# Anderson's bound from overlapping clusters, with boundary terms: one C–N π bond and one N–H σ bond of the methaniminium ion

The methaniminium ion (CH₄N⁺, SMILES C=[NH2+]). Bond lengths in Å: C–N 1.26; N–H6 1.02. We keep 4 electrons in 4 atom-centred combinations of RHF/6-31G orbitals, and freeze the other 12. They are 1 = sp(N→H6), 2 = s(H6), 3 = p(C), 4 = p(N). Only the Coulomb integrals (pp|qq) and the larger exchange integrals (pq|pq) are kept, and the mean field of the others is included in h.

H = Σ h_pq E_pq + ½ Σ (pq|rs) (E_pq E_rs − δ_qr E_ps), where E_pq = a†_p↑ a_q↑ + a†_p↓ a_q↓. It is defined by these rounded integrals, in units of 5 millihartree, with h_pq = h_qp and (pq|rs) = (qp|rs) = (rs|pq). Any others are zero.
h11 = −557, h22 = −372, h33 = −315, h44 = −495, h12 = −84, h34 = −31
(11|11) = 189, (11|22) = 105, (11|33) = 67, (11|44) = 143, (22|22) = 161, (22|33) = 48, (22|44) = 81, (33|33) = 125, (33|44) = 70, (44|44) = 145
(14|14) = 15

Proved bounds are rounded outwards, and the gaps between them come from the printed numbers. Means, estimates and other approximate numbers below are rounded one at a time, so a list of them can miss its exact total in the last digit, and one that shows as zero may just be small. The bounds and gains that are used to compare choices come from unrounded coefficients, so a proof with rounded ones can differ from them. Choices that are combined are tuned again together, so their gains do not simply add.

The aim is to bound the lowest energy E of 4 electrons from below. If H is a sum of terms H_c on small clusters, and each has the lowest level e_c, then every H_c − e_c is a sum of squares, and E ≥ Σ e_c. Let z1 = E_11 − 1 be the excess of electrons in orbital 1, S1 its spin, T12 = E_12 + E_21 a hop and P12 = (E_12² + E_21²)/2 a pair hop, and so on.

## A trial state

For an upper bound use a Gutzwiller state ψ. Start from the determinant with these molecular orbitals, given as unnormalized combinations of orbitals 1 to 4:
two electrons in each of (20, 13, 0, 0) and (0, 0, 11, 20)
Expand it in occupations of the original orbitals, and multiply each term by g_p for every doubly occupied p, with g = (0.8, 0.85, 0.65, 0.65).
Summing exactly over its determinants gives ⟨z⟩ ≈ (0.32, −0.32, −0.36, 0.36) and E ≤ −1433.52.

## Making H short-ranged

Choose a few clusters so that every hop and exchange integral lies in one, preferring those whose couplings are strong and share an orbital: A = {1, 2, 4} and B = {1, 3, 4}. We allow at most four clusters of three orbitals, and stop sooner if an extra one would add little in that respect.
In terms of the z, H has the constant −1232.5, the linear terms −155 z1 − 57.5 z2 − 67.5 z3 − 136 z4, and the repulsion ½ Σ J_pq z_p z_q, with J_pq = (pp|qq) − ½ (pq|pq) for p ≠ q and J_pp = (pp|pp). An exchange integral also contributes (pq|pq)(P_pq − 2 S_p·S_q). The repulsion reaches beyond the clusters, so split it into a part that fits inside them and a long-ranged part W(z) that is a sum of squares when the charges add up to zero. The more is kept inside, the less is lost with W. Tuned numerically for clusters that share each term equally, and rounded, the part inside is
12 z1² + 40.5 z2² + 35.1 z3² + 0.5 z4² − 17.4 z1 z2 − 21.2 z1 z3 + 3.4 z1 z4 − 10.9 z2 z4 − 29.3 z3 z4
Exact elimination shows that the rest, W, is nonnegative for charges that add up to zero. So W(z − m) ≥ 0 for m = (0.3, −0.3, −0.4, 0.4), which is near ⟨z⟩ and has the same sum as z. Dropping that square leaves W(z) − W(z − m), which has at most a constant and terms that are linear in z. Since Σ z = 0, we can also take a tuned chemical potential μ = −97.6 from every linear term and put it in the constant, which matters because the number of electrons in a cluster is not fixed. Then
H ≥ −1232.525 − 27.06 z1 + 70.38 z2 + 59.96 z3 − 8.46 z4 + 12 z1² + 40.5 z2² + 35.1 z3² + 0.5 z4² − 17.4 z1 z2 − 21.2 z1 z3 + 3.4 z1 z4 − 10.9 z2 z4 − 29.3 z3 z4 − 84 T12 − 30 S1·S4 + 15 P14 − 31 T34

## Equal shares

Divide each term about equally among the clusters that contain it:
HA = −13.5 z1 + 70.38 z2 − 4.2 z4 + 6 z1² + 40.5 z2² + 0.3 z4² − 17.4 z1 z2 − 84 T12 + 1.7 z1 z4 − 15 S1·S4 + 7.5 P14 − 10.9 z2 z4
HB = −13.56 z1 + 59.96 z3 − 4.26 z4 + 6 z1² + 35.1 z3² + 0.2 z4² − 21.2 z1 z3 + 1.7 z1 z4 − 15 S1·S4 + 7.5 P14 − 29.3 z3 z4 − 31 T34

| cluster | lowest level, rounded down, with its three best numbers of electrons |
| --- | --- |
| A | −153.13 with 2 (singlet); −153.14 with 3 (doublet); −153.09 with 4 (singlet) |
| B | −49.7 with 1 (doublet); −49.8 with 3 (doublet); −49.87 with 4 (singlet) |

So E ≥ −1232.525 − 153.14 − 49.87 = −1435.535.

## Where the clusters disagree

The bound can be low because we dropped a square, or because the separate ground states of the clusters fail to fit together into one state of all the electrons. To fit, they must at least agree about the orbitals that they share. We compare seven types of operator on those orbitals: charges, squared charges, products of charges, hops, spin couplings, pair hops and hops times charges, by which we mean (z_p + z_q) T_pq. Here are the means in those ground states, for up to three operators of each type, on which they differ most.

| operator | in each cluster | in ψ |
| --- | --- | --- |
| z1 | 0.33 in A, 1.00 in B | 0.32 |
| z4 | 0.00 in A, 0.23 in B | 0.36 |
| z1² | 0.49 in A, 1.00 in B | 0.48 |
| z4² | 0.00 in A, 0.35 in B | 0.43 |
| z1 z4 | 0.00 in A, 0.23 in B | 0.11 |

Adding x times an operator to one cluster and taking it from another leaves the sum unchanged. To first order it raises the bound by x times the difference of the means, so it should be added where its mean is larger. But that holds only until another level of a cluster becomes its lowest, which can be almost at once, as tuning μ tends to leave two levels nearly tied. So the means are only a guide. Even operators that aren't in H can be moved.

Here is the bound when some types of operator may be moved in the best way, with μ and the split of the repulsion tuned again each time (computed, not proved). With exactly equal shares it is about −1435.42, and all the types together would give about −1434.32. To find which of them matter, add them one at a time, best first. Stop at four, or once all the rest would gain less than 1 millihartree or 8% of the remaining gap to the upper bound. Besides rounding, two things can make a proof fall short of these bounds: its tuning favours small coefficients, and leaves W a safety margin.

Alone: charges, −1434.39; squared charges, −1434.99; products of charges, −1435.00; hops, −1435.42; spin couplings, −1435.38; pair hops, −1435.42; hops times charges, −1435.42. Take the charges.

## A second bound

Tuned again for that choice, and rounded, the part inside is
0.4 z1² + 15.9 z2² + 50.5 z3² + 2.3 z4² − 53.6 z1 z2 − 10.4 z1 z3 − 25.1 z2 z4 − 12.1 z3 z4
Exact elimination shows that the new W is also nonnegative for charges that add up to zero. With the same m, and μ = −85.2,
H ≥ −1232.525 − 37.68 z1 + 59.76 z2 + 49.76 z3 − 18.66 z4 + 0.4 z1² + 15.9 z2² + 50.5 z3² + 2.3 z4² − 53.6 z1 z2 − 10.4 z1 z3 − 25.1 z2 z4 − 12.1 z3 z4 − 84 T12 − 30 S1·S4 + 15 P14 − 31 T34

Letting the charges move, and rounding, gives
HA = −33.7 z1 + 59.76 z2 − 9 z4 + 0.2 z1² + 15.9 z2² + 1.1 z4² − 53.6 z1 z2 − 84 T12 − 15 S1·S4 + 7.5 P14 − 25.1 z2 z4
HB = −3.98 z1 + 49.76 z3 − 9.66 z4 + 0.2 z1² + 50.5 z3² + 1.2 z4² − 10.4 z1 z3 − 15 S1·S4 + 7.5 P14 − 12.1 z3 z4 − 31 T34

| cluster | lowest level, rounded down, with its three best numbers of electrons |
| --- | --- |
| A | −153.53 with 2 (singlet); −153.55 with 3 (doublet); −153.64 with 4 (singlet) |
| B | −48.38 with 2 (singlet); −48.39 with 3 (doublet); −48.39 with 4 (singlet) |

So E ≥ −1232.525 − 153.64 − 48.39 = −1434.555.

The lower bound is at most 1.04 below the upper bound. Evaluating each nonnegative part in ψ shows where that slack lies.

| part | slack |
| --- | --- |
| the dropped square W(z − m) | 0.07 |
| cluster A, above its lowest level | 0.50 |
| cluster B, above its lowest level | 0.46 |
| rounding of the total and of the rows above | 0.01 |

## Result

So, rounding outwards, −1434.56 ≤ E ≤ −1433.52 is proved for this Hamiltonian. The window is 1.04 wide (about 5.2 millihartree). Diagonalizing in floating point gives E ≈ −1434.32, which isn't part of the proof.

# The same method for 4 electrons in 5 orbitals of vinyllithium with its C2–H4 bond stretched to 1.45 Å

Vinyllithium (C₂H₃Li, SMILES [Li]C=C, with its heavy atoms numbered from the left), with its C2–H4 bond stretched from 1.09 to 1.45 Å. Bond lengths in Å: Li–C2 1.88. We keep 4 electrons in 5 atom-centred combinations of RHF/6-31G orbitals, and freeze the other 14. They are 1 = sp(C2→H4), 2 = s(H4), 3 = sp(Li→C2), 4 = sp(C2→Li), 5 = p(Li). Only the Coulomb integrals (pp|qq) and the larger exchange integrals (pq|pq) are kept, and the mean field of the others is included in h. Off-diagonal elements of h that are smaller than 30 millihartree are dropped.

H = Σ h_pq E_pq + ½ Σ (pq|rs) (E_pq E_rs − δ_qr E_ps), where E_pq = a†_p↑ a_q↑ + a†_p↓ a_q↓. It is defined by these rounded integrals, in units of 10 millihartree, with h_pq = h_qp and (pq|rs) = (qp|rs) = (rs|pq). Any others are zero.
h11 = −170, h22 = −132, h33 = −81, h44 = −177, h55 = −65, h12 = −24, h14 = −7, h23 = −8, h24 = −3, h34 = −16
(11|11) = 72, (11|22) = 40, (11|33) = 25, (11|44) = 56, (11|55) = 19, (22|22) = 73, (22|33) = 19, (22|44) = 29, (22|55) = 14, (33|33) = 24, (33|44) = 28, (33|55) = 20, (44|44) = 69, (44|55) = 21, (55|55) = 21
(14|14) = 6, (35|35) = 3

The aim is to bound the lowest energy E of 4 electrons from below.

## A trial state

For an upper bound use a Gutzwiller state ψ. Start from the determinant with these molecular orbitals, given as unnormalized combinations of orbitals 1 to 5:
two electrons in each of (20, 15, 1, 0, 0) and (0, 0, 7, 20, 0)
Expand it in occupations of the original orbitals, and multiply each term by g_p for every doubly occupied p, with g = (0.5, 1, 1, 0.65, 1).
Summing exactly over its determinants gives ⟨z⟩ ≈ (−0.04, 0.04, −0.59, 0.60, −1.00) and E ≤ −435.30.

## Making H short-ranged

Choose a few clusters so that every hop and exchange integral lies in one, preferring those whose couplings are strong and share an orbital: A = {1, 2, 3, 4} and B = {2, 3, 4, 5}. We allow at most three clusters of four orbitals, and stop sooner if an extra one would add little in that respect.
In terms of the z, H has the constant −358.5, the linear terms 3 z1 + 6.5 z2 + 21.5 z3 − 11.5 z4 + 18 z5, and the repulsion ½ Σ J_pq z_p z_q, with J_pq = (pp|qq) − ½ (pq|pq) for p ≠ q and J_pp = (pp|pp). An exchange integral also contributes (pq|pq)(P_pq − 2 S_p·S_q). The repulsion reaches beyond the clusters, so split it into a part that fits inside them and a long-ranged part W(z) that is a sum of squares when the charges add up to zero. Tuned numerically for clusters that share each term equally, and rounded, the part inside is
1.6 z1² + 1.6 z2² + 2.3 z3² + 18.5 z4² + 0.5 z5² − 29 z1 z2 − 11.2 z1 z3 + 8 z1 z4 − 15 z2 z3 − 14.3 z2 z4 − 0.9 z2 z5 + 2.7 z3 z4 + 3.9 z3 z5 + 2.6 z4 z5
Exact elimination shows that the rest, W, is nonnegative for charges that add up to zero. So W(z − m) ≥ 0 for m = (0, 0, −0.6, 0.6, −1), which is near ⟨z⟩ and has the same sum as z. Dropping that square leaves W(z) − W(z − m), which has at most a constant and terms that are linear in z. Since Σ z = −1, we can also take a tuned chemical potential μ = −1.6 from every linear term and put it in the constant, which matters because the number of electrons in a cluster is not fixed. Then
H ≥ −364.764 − 9.12 z1 − 1.22 z2 + 12.04 z3 − 24.28 z4 + 1.88 z5 + 1.6 z1² + 1.6 z2² + 2.3 z3² + 18.5 z4² + 0.5 z5² − 29 z1 z2 − 11.2 z1 z3 + 8 z1 z4 − 15 z2 z3 − 14.3 z2 z4 − 0.9 z2 z5 + 2.7 z3 z4 + 3.9 z3 z5 + 2.6 z4 z5 − 24 T12 − 7 T14 − 12 S1·S4 + 6 P14 − 8 T23 − 3 T24 − 16 T34 − 6 S3·S5 + 3 P35

## Equal shares

Divide each term about equally among the clusters that contain it:
HA = −9.12 z1 − 0.6 z2 + 6 z3 − 12.1 z4 + 1.6 z1² + 0.8 z2² + 1.1 z3² + 9.3 z4² − 29 z1 z2 − 24 T12 − 11.2 z1 z3 + 8 z1 z4 − 7 T14 − 12 S1·S4 + 6 P14 − 7.5 z2 z3 − 4 T23 − 7.2 z2 z4 − 1.5 T24 + 1.4 z3 z4 − 8 T34
HB = −0.62 z2 + 6.04 z3 − 12.18 z4 + 1.88 z5 + 0.8 z2² + 1.2 z3² + 9.2 z4² + 0.5 z5² − 7.5 z2 z3 − 4 T23 − 7.1 z2 z4 − 1.5 T24 − 0.9 z2 z5 + 1.3 z3 z4 − 8 T34 + 3.9 z3 z5 − 6 S3·S5 + 3 P35 + 2.6 z4 z5

| cluster | lowest level, rounded down, with its three best numbers of electrons |
| --- | --- |
| A | −53.54 with 2 (singlet); −53.56 with 4 (singlet); −53.71 with 7 (doublet) |
| B | −19.46 with 2 (singlet); −19.44 with 3 (doublet); −19.43 with 4 (singlet) |

So E ≥ −364.764 − 53.71 − 19.46 = −437.934.

## Where the clusters disagree

The bound can be low because we dropped a square, or because the separate ground states of the clusters fail to fit together into one state of all the electrons. Here are the means in those ground states, for up to three operators of each type, on which they differ most.

| operator | in each cluster | in ψ |
| --- | --- | --- |
| z2 | 0.99 in A, −0.91 in B | 0.04 |
| z3 | 0.78 in A, −0.57 in B | −0.59 |
| z4 | 0.27 in A, 0.48 in B | 0.60 |
| z2² | 0.99 in A, 0.91 in B | 0.34 |
| z3² | 0.78 in A, 0.62 in B | 0.64 |
| z4² | 0.27 in A, 0.55 in B | 0.64 |
| z2 z3 | 0.77 in A, 0.49 in B | −0.02 |
| T23 | 0.10 in A, 0.39 in B | 0.11 |
| (z2 + z3) T23 | 0.10 in A, −0.34 in B | −0.05 |
| z2 z4 | 0.26 in A, −0.49 in B | 0.02 |
| T24 | −0.18 in A, 0.70 in B | −0.05 |
| S2·S4 | 0.00 in A, −0.06 in B | 0.00 |
| P24 | 0.00 in A, 0.03 in B | 0.00 |
| (z2 + z4) T24 | −0.18 in A, −0.12 in B | −0.01 |
| z3 z4 | 0.05 in A, −0.54 in B | −0.64 |
| T34 | 0.81 in A, 1.57 in B | 1.58 |
| S3·S4 | 0.00 in A, −0.28 in B | −0.27 |
| P34 | 0.00 in A, 0.24 in B | 0.23 |
| (z3 + z4) T34 | 0.81 in A, −0.06 in B | 0.00 |

Here is the bound when some types of operator may be moved in the best way, with μ and the split of the repulsion tuned again each time (computed, not proved). With exactly equal shares it is about −437.66, and all the types together would give about −435.74.

Alone: charges, −436.84; squared charges, −437.47; products of charges, −437.24; hops, −436.12; spin couplings, −437.41; pair hops, −437.56; hops times charges, −437.01. Take the hops.

Adding next: charges, −435.81; squared charges, −435.76; products of charges, −435.88; spin couplings, −436.05; pair hops, −435.89; hops times charges, −436.06. Take the squared charges.

## A second bound

Tuned again for that choice, and rounded, the part inside is
10.6 z1² + 21.8 z2² + 5.2 z3² + 13.2 z4² + 1.5 z5² − 5.6 z1 z3 + 7.9 z1 z4 − 0.9 z2 z3 − 5.5 z2 z4 + 5.6 z2 z5 + 10.1 z3 z5 − 1.9 z4 z5
Exact elimination shows that the new W is also nonnegative for charges that add up to zero. With the same m, and μ = −7.1,
H ≥ −351.736 − 0.2 z1 + 13.96 z2 + 28.84 z3 − 18.54 z4 + 15.8 z5 + 10.6 z1² + 21.8 z2² + 5.2 z3² + 13.2 z4² + 1.5 z5² − 5.6 z1 z3 + 7.9 z1 z4 − 0.9 z2 z3 − 5.5 z2 z4 + 5.6 z2 z5 + 10.1 z3 z5 − 1.9 z4 z5 − 24 T12 − 7 T14 − 12 S1·S4 + 6 P14 − 8 T23 − 3 T24 − 16 T34 − 6 S3·S5 + 3 P35

Letting the hops and squared charges move, and rounding, gives
HA = −0.2 z1 + 7 z2 + 14.4 z3 − 9.3 z4 + 10.6 z1² + 21.7 z2² + 3.5 z3² + 8.8 z4² − 24 T12 − 5.6 z1 z3 + 7.9 z1 z4 − 7 T14 − 12 S1·S4 + 6 P14 − 0.5 z2 z3 − 7.7 T23 − 2.8 z2 z4 − 3.2 T24 − 11 T34
HB = 6.96 z2 + 14.44 z3 − 9.24 z4 + 15.8 z5 + 0.1 z2² + 1.7 z3² + 4.4 z4² + 1.5 z5² − 0.4 z2 z3 − 0.3 T23 − 2.7 z2 z4 + 0.2 T24 + 5.6 z2 z5 − 5 T34 + 10.1 z3 z5 − 6 S3·S5 + 3 P35 − 1.9 z4 z5

| cluster | lowest level, rounded down, with its three best numbers of electrons |
| --- | --- |
| A | −54.9 with 3 (doublet); −58.8 with 4 (singlet); −42.73 with 5 (doublet) |
| B | −25.31 with 2 (singlet); −25.32 with 3 (doublet); −25.35 with 4 (singlet) |

So E ≥ −351.736 − 58.8 − 25.35 = −435.886.

The lower bound is at most 0.59 below the upper bound.

| part | slack |
| --- | --- |
| the dropped square W(z − m) | 0.07 |
| cluster A, above its lowest level | 0.44 |
| cluster B, above its lowest level | 0.08 |

## Result

So, rounding outwards, −435.89 ≤ E ≤ −435.30 is proved for this Hamiltonian. The window is 0.59 wide (about 5.9 millihartree). Diagonalizing in floating point gives E ≈ −435.74, which isn't part of the proof.

# The same method for the π electrons of the cation OC1=N[CH+]N1

The cation C₂H₃N₂O⁺ (SMILES OC1=N[CH+]N1, with its heavy atoms numbered from the left). Bond lengths in Å: O–C2 1.24; C2–N3 1.32; N3–C4 1.37; C4–N5 1.33. We keep 6 electrons in 5 atom-centred combinations of RHF/6-31G orbitals, and freeze the other 30. They are 1 = p(O), 2 = p(C2), 3 = p(N3), 4 = p(C4), 5 = p(N5). Only the Coulomb integrals (pp|qq) are kept, and the mean field of the others is included in h. Off-diagonal elements of h that are smaller than 40 millihartree are dropped.

H = Σ h_pq E_pq + ½ Σ (pq|rs) (E_pq E_rs − δ_qr E_ps), where E_pq = a†_p↑ a_q↑ + a†_p↓ a_q↓. It is defined by these rounded integrals, in units of 5 millihartree, with h_pq = h_qp and (pq|rs) = (qp|rs) = (rs|pq). Any others are zero.
h11 = −485, h22 = −468, h33 = −428, h44 = −389, h55 = −462, h12 = −32, h23 = −30, h25 = −21, h34 = −27, h45 = −28
(11|11) = 164, (11|22) = 73, (11|33) = 42, (11|44) = 33, (11|55) = 41, (22|22) = 133, (22|33) = 69, (22|44) = 52, (22|55) = 63, (33|33) = 145, (33|44) = 66, (33|55) = 48, (44|44) = 128, (44|55) = 67, (55|55) = 142

The aim is to bound the lowest energy E of 6 electrons from below.

## A trial state

For an upper bound use a Gutzwiller state ψ. Start from the determinant with these molecular orbitals, given as unnormalized combinations of orbitals 1 to 5:
two electrons in each of (50, 13, −3, −4, 0), (0, 3, −6, 16, 50) and (−2, 22, 50, 16, −1)
Expand it in occupations of the original orbitals, and multiply each term by g_p for every doubly occupied p, with g = (0.55, 0.85, 0.6, 0.75, 0.65).
Summing exactly over its determinants gives ⟨z⟩ ≈ (0.69, −0.28, 0.37, −0.44, 0.66) and E ≤ −1909.95.

## Making H short-ranged

Choose a few clusters so that every hop and exchange integral lies in one, preferring those whose couplings are strong and share an orbital: A = {1, 2, 3}, B = {1, 2, 5}, C = {2, 3, 4} and D = {3, 4, 5}. We allow at most four clusters of three orbitals, and stop sooner if an extra one would add little in that respect.
In terms of the z, H has the constant −1678, the linear terms −214 z1 − 144.5 z2 − 130.5 z3 − 107 z4 − 172 z5, and the repulsion ½ Σ J_pq z_p z_q, with J_pq = (pp|qq). The repulsion reaches beyond the clusters, so split it into a part that fits inside them and a long-ranged part W(z) that is a sum of squares when the charges add up to zero. Tuned numerically for clusters that share each term equally, and rounded, the part inside is
66.5 z1² + 23.2 z2² + 53 z3² + 46.5 z4² + 17 z5² + 14.2 z1 z2 + 7.1 z1 z3 − 28.4 z1 z5 + 6.3 z2 z3 − 8.8 z2 z4 − 34.2 z2 z5 + 29.1 z3 z4 − 25.2 z3 z5 − 4.4 z4 z5
Exact elimination shows that the rest, W, is nonnegative for charges that add up to zero. So W(z − m) ≥ 0 for m = (0.7, −0.3, 0.4, −0.5, 0.7), which is near ⟨z⟩ and has the same sum as z. Dropping that square leaves W(z) − W(z − m), which has at most a constant and terms that are linear in z. Since Σ z = 1, we can also take a tuned chemical potential μ = −75.6 from every linear term and put it in the constant, which matters because the number of electrons in a cluster is not fixed. Then
H ≥ −1788.237 − 88.3 z1 + 9 z2 − 0.89 z3 + 20.7 z4 − 7.8 z5 + 66.5 z1² + 23.2 z2² + 53 z3² + 46.5 z4² + 17 z5² + 14.2 z1 z2 + 7.1 z1 z3 − 28.4 z1 z5 + 6.3 z2 z3 − 8.8 z2 z4 − 34.2 z2 z5 + 29.1 z3 z4 − 25.2 z3 z5 − 4.4 z4 z5 − 32 T12 − 30 T23 − 21 T25 − 27 T34 − 28 T45

## Equal shares

Divide each term about equally among the clusters that contain it:
HA = −44.1 z1 + 3 z2 − 0.3 z3 + 33.3 z1² + 7.7 z2² + 17.7 z3² + 7.1 z1 z2 − 16 T12 + 7.1 z1 z3 + 3.1 z2 z3 − 15 T23
HB = −44.2 z1 + 3 z2 − 3.9 z5 + 33.2 z1² + 7.7 z2² + 8.5 z5² + 7.1 z1 z2 − 16 T12 − 28.4 z1 z5 − 34.2 z2 z5 − 21 T25
HC = 3 z2 − 0.3 z3 + 10.3 z4 + 7.8 z2² + 17.7 z3² + 23.3 z4² + 3.2 z2 z3 − 15 T23 − 8.8 z2 z4 + 14.6 z3 z4 − 13.5 T34
HD = −0.29 z3 + 10.4 z4 − 3.9 z5 + 17.6 z3² + 23.2 z4² + 8.5 z5² + 14.5 z3 z4 − 13.5 T34 − 25.2 z3 z5 − 4.4 z4 z5 − 28 T45

| cluster | lowest level, rounded down, with its three best numbers of electrons |
| --- | --- |
| A | −20.82 with 2 (singlet); −39.52 with 3 (doublet); −39.47 with 4 (singlet) |
| B | −51.14 with 4 (singlet); −50.58 with 5 (doublet); −51.2 with 6 (singlet) |
| C | −27.55 with 2 (singlet); −27.61 with 3 (doublet); −15.98 with 4 (singlet) |
| D | −37.5 with 2 (singlet); −45.78 with 3 (doublet); −45.79 with 4 (singlet) |

So E ≥ −1788.237 − 39.52 − 51.2 − 27.61 − 45.79 = −1952.357.

## Where the clusters disagree

The bound can be low because we dropped a square, or because the separate ground states of the clusters fail to fit together into one state of all the electrons. Here are the means in those ground states, for up to three operators of each type, on which they differ most.

| operator | in each cluster | in ψ |
| --- | --- | --- |
| z1 | 0.56 in A, 1.00 in B | 0.69 |
| z2 | −0.42 in A, 1.00 in B, −0.01 in C | −0.28 |
| z3 | −0.14 in A, 0.08 in C, 0.76 in D | 0.37 |
| z1² | 0.58 in A, 1.00 in B | 0.70 |
| z2² | 0.54 in A, 1.00 in B, 0.26 in C | 0.47 |
| z3² | 0.20 in A, 0.37 in C, 0.77 in D | 0.47 |
| z1 z2 | −0.46 in A, 1.00 in B | −0.35 |
| T12 | 1.38 in A, 0.00 in B | 1.21 |
| S1·S2 | −0.22 in A, 0.00 in B | −0.17 |
| P12 | 0.14 in A, 0.00 in B | 0.10 |
| (z1 + z2) T12 | 0.15 in A, 0.00 in B | 0.28 |
| z2 z3 | −0.08 in A, −0.22 in C | −0.28 |
| T23 | 0.95 in A, 1.46 in C | 1.31 |
| S2·S3 | −0.10 in A, −0.34 in C | −0.22 |
| P23 | 0.08 in A, 0.22 in C | 0.15 |
| (z2 + z3) T23 | −0.46 in A, 0.06 in C | 0.10 |
| z3 z4 | −0.15 in C, −0.42 in D | −0.25 |
| S3·S4 | −0.25 in C, −0.13 in D | −0.10 |
| P34 | 0.14 in C, 0.10 in D | 0.06 |
| (z3 + z4) T34 | −0.02 in C, 0.27 in D | −0.01 |

Here is the bound when some types of operator may be moved in the best way, with μ and the split of the repulsion tuned again each time (computed, not proved). With exactly equal shares it is about −1952.15, and all the types together would give about −1943.28.

Alone: charges, −1947.30; squared charges, −1951.31; products of charges, −1951.70; hops, −1951.81; spin couplings, −1951.57; pair hops, −1952.02; hops times charges, −1949.11. Take the charges.

Adding next: squared charges, −1946.47; products of charges, −1947.22; hops, −1946.96; spin couplings, −1946.83; pair hops, −1947.15; hops times charges, −1947.03. Take the squared charges.

Adding next: products of charges, −1945.80; hops, −1944.77; spin couplings, −1945.81; pair hops, −1945.45; hops times charges, −1946.37. Take the hops.

## A second bound

Tuned again for that choice, and rounded, the part inside is
59.7 z1² + 9.5 z2² + 46.1 z3² + 53.2 z4² + 20.7 z5² − 6.2 z1 z2 − 6.5 z1 z3 − 31.5 z1 z5 − 14.2 z2 z3 − 15.7 z2 z4 − 44.2 z2 z5 + 28.9 z3 z4 − 28.6 z3 z5 + 6 z4 z5
Exact elimination shows that the new W is also nonnegative for charges that add up to zero. With the same m, and μ = −68.7,
H ≥ −1785.588 − 84.19 z1 + 19.91 z2 + 3.38 z3 + 11.23 z4 − 14.15 z5 + 59.7 z1² + 9.5 z2² + 46.1 z3² + 53.2 z4² + 20.7 z5² − 6.2 z1 z2 − 6.5 z1 z3 − 31.5 z1 z5 − 14.2 z2 z3 − 15.7 z2 z4 − 44.2 z2 z5 + 28.9 z3 z4 − 28.6 z3 z5 + 6 z4 z5 − 32 T12 − 30 T23 − 21 T25 − 27 T34 − 28 T45

Letting the charges, squared charges and hops move, and rounding, gives
HA = −32.9 z1 + 4.7 z2 + 5.3 z3 + 23.9 z1² − 0.3 z2² + 3.1 z3² − 3.1 z1 z2 − 10 T12 − 6.5 z1 z3 − 7.1 z2 z3 − 7.6 T23
HB = −51.29 z1 + 18.6 z2 + 4.2 z5 + 35.8 z1² + 9.7 z2² + 6.7 z5² − 3.1 z1 z2 − 22 T12 − 31.5 z1 z5 − 44.2 z2 z5 − 21 T25
HC = −3.39 z2 − 15.9 z3 − 0.9 z4 + 0.1 z2² + 31.3 z3² + 9.6 z4² − 7.1 z2 z3 − 22.4 T23 − 15.7 z2 z4 + 14.4 z3 z4 − 11.8 T34
HD = 13.98 z3 + 12.13 z4 − 18.35 z5 + 11.7 z3² + 43.6 z4² + 14 z5² + 14.5 z3 z4 − 15.2 T34 − 28.6 z3 z5 + 6 z4 z5 − 28 T45

| cluster | lowest level, rounded down, with its three best numbers of electrons |
| --- | --- |
| A | −25.18 with 2 (singlet); −25.19 with 3 (doublet); −25.24 with 4 (singlet) |
| B | −55.06 with 2 (singlet); −55.09 with 4 (singlet); −55.09 with 6 (singlet) |
| C | −34.91 with 2 (singlet); −34.92 with 3 (doublet); −34.89 with 4 (singlet) |
| D | −44.1 with 2 (singlet); −44.13 with 3 (doublet); −44.15 with 4 (singlet) |

So E ≥ −1785.588 − 25.24 − 55.09 − 34.92 − 44.15 = −1944.988.

The lower bound is at most 35.04 below the upper bound.

| part | slack |
| --- | --- |
| the dropped square W(z − m) | 0.10 |
| cluster A, above its lowest level | 1.02 |
| cluster B, above its lowest level | 17.90 |
| cluster C, above its lowest level | 7.70 |
| cluster D, above its lowest level | 8.31 |
| rounding of the total and of the rows above | 0.01 |

## Result

So, rounding outwards, −1944.99 ≤ E ≤ −1909.95 is proved for this Hamiltonian. The window is 35.04 wide (about 175 millihartree). Diagonalizing in floating point gives E ≈ −1911.04, which isn't part of the proof.

# The same method for 6 electrons in 5 orbitals of formamidine

Formamidine (CH₄N₂, SMILES NC=N, with its heavy atoms numbered from the left). Bond lengths in Å: C–N3 1.26; C–H6 1.09. We keep 6 electrons in 5 atom-centred combinations of RHF/6-31G* orbitals, and freeze the other 18. They are 1 = sp(C→H6), 2 = s(H6), 3 = p(N1), 4 = p(C), 5 = px(N3). Only the Coulomb integrals (pp|qq) and the larger exchange integrals (pq|pq) are kept, and the mean field of the others is included in h.

H = Σ h_pq E_pq + ½ Σ (pq|rs) (E_pq E_rs − δ_qr E_ps), where E_pq = a†_p↑ a_q↑ + a†_p↓ a_q↓. It is defined by these rounded integrals, in units of 5 millihartree, with h_pq = h_qp and (pq|rs) = (qp|rs) = (rs|pq). Any others are zero.
h11 = −513, h22 = −390, h33 = −429, h44 = −477, h55 = −386, h12 = −86, h34 = −28, h35 = 6, h45 = −34
(11|11) = 168, (11|22) = 101, (11|33) = 64, (11|44) = 125, (11|55) = 68, (22|22) = 160, (22|33) = 47, (22|44) = 76, (22|55) = 49, (33|33) = 136, (33|44) = 66, (33|55) = 43, (44|44) = 126, (44|55) = 72, (55|55) = 141
(14|14) = 14

The aim is to bound the lowest energy E of 6 electrons from below.

## A trial state

For an upper bound use a Gutzwiller state ψ. Start from the determinant with these molecular orbitals, given as unnormalized combinations of orbitals 1 to 5:
two electrons in each of (10, 9, 0, 0, 0), (0, 0, 10, 2, −1) and (0, 0, 0, 11, 20)
Expand it in occupations of the original orbitals, and multiply each term by g_p for every doubly occupied p, with g = (0.85, 0.85, 0.65, 0.9, 0.5).
Summing exactly over its determinants gives ⟨z⟩ ≈ (0.09, −0.09, 0.86, −0.09, 0.24) and E ≤ −1769.72.

## Making H short-ranged

Choose a few clusters so that every hop and exchange integral lies in one, preferring those whose couplings are strong and share an orbital: A = {1, 2, 4}, B = {1, 3, 4}, C = {1, 4, 5} and D = {3, 4, 5}. We allow at most four clusters of three orbitals, and stop sooner if an extra one would add little in that respect.
In terms of the z, H has the constant −1491, the linear terms −78 z1 − 37 z2 − 141 z3 − 82 z4 − 83.5 z5, and the repulsion ½ Σ J_pq z_p z_q, with J_pq = (pp|qq) − ½ (pq|pq) for p ≠ q and J_pp = (pp|pp). An exchange integral also contributes (pq|pq)(P_pq − 2 S_p·S_q). The repulsion reaches beyond the clusters, so split it into a part that fits inside them and a long-ranged part W(z) that is a sum of squares when the charges add up to zero. Tuned numerically for clusters that share each term equally, and rounded, the part inside is
6.8 z1² + 28.8 z2² + 52.1 z3² + 5.1 z4² + 60.4 z5² − 26.3 z1 z2 + 0.8 z1 z3 − 5.3 z1 z4 + 0.9 z1 z5 − 27.1 z2 z4 − 3.6 z3 z4 + 18.1 z3 z5 + 5.2 z4 z5
Exact elimination shows that the rest, W, is nonnegative for charges that add up to zero. So W(z − m) ≥ 0 for m = (0.1, −0.1, 0.9, −0.1, 0.2), which is near ⟨z⟩ and has the same sum as z. Dropping that square leaves W(z) − W(z − m), which has at most a constant and terms that are linear in z. Since Σ z = 1, we can also take a tuned chemical potential μ = −7.9 from every linear term and put it in the constant, which matters because the number of electrons in a cluster is not fixed. Then
H ≥ −1511.273 − 9.42 z1 + 15.18 z2 − 104.84 z3 − 7.66 z4 − 54.02 z5 + 6.8 z1² + 28.8 z2² + 52.1 z3² + 5.1 z4² + 60.4 z5² − 26.3 z1 z2 + 0.8 z1 z3 − 5.3 z1 z4 + 0.9 z1 z5 − 27.1 z2 z4 − 3.6 z3 z4 + 18.1 z3 z5 + 5.2 z4 z5 − 86 T12 − 28 S1·S4 + 14 P14 − 28 T34 + 6 T35 − 34 T45

## Equal shares

Divide each term about equally among the clusters that contain it:
HA = −3.1 z1 + 15.18 z2 − 1.9 z4 + 2.3 z1² + 28.8 z2² + 1.3 z4² − 26.3 z1 z2 − 86 T12 − 1.8 z1 z4 − 9.3 S1·S4 + 4.7 P14 − 27.1 z2 z4
HB = −3.1 z1 − 52.4 z3 − 1.9 z4 + 2.3 z1² + 26.1 z3² + 1.3 z4² + 0.8 z1 z3 − 1.8 z1 z4 − 9.3 S1·S4 + 4.7 P14 − 1.8 z3 z4 − 14 T34
HC = −3.22 z1 − 1.9 z4 − 27 z5 + 2.2 z1² + 1.3 z4² + 30.2 z5² − 1.7 z1 z4 − 9.4 S1·S4 + 4.6 P14 + 0.9 z1 z5 + 2.6 z4 z5 − 17 T45
HD = −52.44 z3 − 1.96 z4 − 27.02 z5 + 26 z3² + 1.2 z4² + 30.2 z5² − 1.8 z3 z4 − 14 T34 + 18.1 z3 z5 + 6 T35 + 2.6 z4 z5 − 17 T45

| cluster | lowest level, rounded down, with its three best numbers of electrons |
| --- | --- |
| A | −146.42 with 2 (singlet); −146.43 with 3 (doublet); −146.41 with 4 (singlet) |
| B | −34.22 with 3 (doublet); −34.43 with 4 (triplet); −32.9 with 5 (doublet) |
| C | −21.82 with 2 (singlet); −26.67 with 3 (doublet); −26.8 with 4 (singlet) |
| D | −40.81 with 3 (doublet); −59.12 with 4 (singlet); −41.01 with 5 (doublet) |

So E ≥ −1511.273 − 146.43 − 34.43 − 26.8 − 59.12 = −1778.053.

## Where the clusters disagree

The bound can be low because we dropped a square, or because the separate ground states of the clusters fail to fit together into one state of all the electrons. Here are the means in those ground states, for up to three operators of each type, on which they differ most.

| operator | in each cluster | in ψ |
| --- | --- | --- |
| z1 | 0.08 in A, 0.00 in B, 0.99 in C | 0.09 |
| z4 | 0.00 in A, 0.15 in B, −0.28 in C, 0.02 in D | −0.09 |
| z5 | 0.29 in C, 0.19 in D | 0.24 |
| z1² | 0.42 in A, 0.00 in B, 1.00 in C | 0.42 |
| z3² | 0.85 in B, 0.80 in D | 0.86 |
| z4² | 0.00 in A, 0.15 in B, 0.41 in C, 0.38 in D | 0.37 |
| z1 z4 | 0.00 in A, 0.00 in B, −0.29 in C | −0.01 |
| S1·S4 | 0.01 in A, 0.21 in B, 0.00 in C | 0.00 |
| P14 | 0.00 in A, 0.00 in B, −0.08 in C | 0.00 |
| z3 z4 | 0.00 in B, −0.09 in D | −0.16 |
| T34 | 0.71 in B, 0.90 in D | 0.79 |
| S3·S4 | 0.00 in B, −0.07 in D | −0.05 |
| P34 | 0.00 in B, 0.06 in D | 0.04 |
| (z3 + z4) T34 | 0.71 in B, 0.46 in D | 0.39 |
| z4 z5 | −0.40 in C, −0.26 in D | −0.30 |
| T45 | 1.80 in C, 1.68 in D | 1.71 |
| S4·S5 | −0.45 in C, −0.40 in D | −0.42 |
| P45 | 0.28 in C, 0.25 in D | 0.25 |
| (z4 + z5) T45 | 0.00 in C, 0.20 in D | 0.14 |

Here is the bound when some types of operator may be moved in the best way, with μ and the split of the repulsion tuned again each time (computed, not proved). With exactly equal shares it is about −1777.84, and all the types together would give about −1770.55.

Alone: charges, −1772.96; squared charges, −1776.01; products of charges, −1774.13; hops, −1776.83; spin couplings, −1776.40; pair hops, −1776.73; hops times charges, −1775.32. Take the charges.

Adding next: squared charges, −1772.73; products of charges, −1772.61; hops, −1772.92; spin couplings, −1772.19; pair hops, −1772.26; hops times charges, −1772.95. Take the spin couplings.

Adding next: squared charges, −1771.56; products of charges, −1771.81; hops, −1771.94; pair hops, −1770.74; hops times charges, −1771.88. Take the pair hops.

## A second bound

Tuned again for that choice, and rounded, the part inside is
0.3 z1² + 18.5 z2² + 53.2 z3² + 2 z4² + 52.3 z5² − 44.1 z1 z2 − 5.1 z1 z3 + 2.5 z1 z4 − 3.1 z1 z5 − 17.4 z2 z4 − 9.7 z3 z4 + 10.2 z3 z5 − 7.1 z4 z5
Exact elimination shows that the new W is also nonnegative for charges that add up to zero. With the same m, and μ = 2.9,
H ≥ −1501.146 − 13.81 z1 + 5.07 z2 − 116.06 z3 − 10.94 z4 − 55.3 z5 + 0.3 z1² + 18.5 z2² + 53.2 z3² + 2 z4² + 52.3 z5² − 44.1 z1 z2 − 5.1 z1 z3 + 2.5 z1 z4 − 3.1 z1 z5 − 17.4 z2 z4 − 9.7 z3 z4 + 10.2 z3 z5 − 7.1 z4 z5 − 86 T12 − 28 S1·S4 + 14 P14 − 28 T34 + 6 T35 − 34 T45

Letting the charges, spin couplings and pair hops move, and rounding, gives
HA = −19 z1 + 5.07 z2 − 1.8 z4 + 0.1 z1² + 18.5 z2² + 0.5 z4² − 44.1 z1 z2 − 86 T12 + 0.8 z1 z4 − 26.2 S1·S4 + 13.3 P14 − 17.4 z2 z4
HB = 4.3 z1 − 58 z3 − 1.1 z4 + 0.1 z1² + 26.6 z3² + 0.5 z4² − 5.1 z1 z3 + 0.8 z1 z4 − 4.8 z3 z4 − 14 T34 − 0.5 P34
HC = 0.89 z1 − 15.1 z4 − 36.5 z5 + 0.1 z1² + 0.5 z4² + 26.1 z5² + 0.9 z1 z4 − 1.8 S1·S4 + 0.7 P14 − 3.1 z1 z5 − 3.5 z4 z5 − 17 T45 + 7.3 S4·S5 − 5.5 P45
HD = −58.06 z3 + 7.06 z4 − 18.8 z5 + 26.6 z3² + 0.5 z4² + 26.2 z5² − 4.9 z3 z4 − 14 T34 + 0.5 P34 + 10.2 z3 z5 + 6 T35 − 3.6 z4 z5 − 17 T45 − 7.3 S4·S5 + 5.5 P45

| cluster | lowest level, rounded down, with its three best numbers of electrons |
| --- | --- |
| A | −145.09 with 2 (singlet); −145.12 with 3 (doublet); −145.13 with 4 (singlet) |
| B | −36.83 with 2 (singlet); −36.82 with 4 (singlet); −36.84 with 5 (doublet) |
| C | −29.87 with 2 (singlet); −29.86 with 3 (doublet); −29.86 with 4 (singlet) |
| D | −49.54 with 3 (doublet); −57.92 with 4 (singlet); −42.96 with 5 (doublet) |

So E ≥ −1501.146 − 145.13 − 36.84 − 29.87 − 57.92 = −1770.906.

The lower bound is at most 1.19 below the upper bound.

| part | slack |
| --- | --- |
| the dropped square W(z − m) | 0.09 |
| cluster A, above its lowest level | 0.73 |
| cluster B, above its lowest level | 0.11 |
| cluster C, above its lowest level | 0.16 |
| cluster D, above its lowest level | 0.10 |

## Result

So, rounding outwards, −1770.91 ≤ E ≤ −1769.72 is proved for this Hamiltonian. The window is 1.19 wide (about 5.9 millihartree). Diagonalizing in floating point gives E ≈ −1770.44, which isn't part of the proof.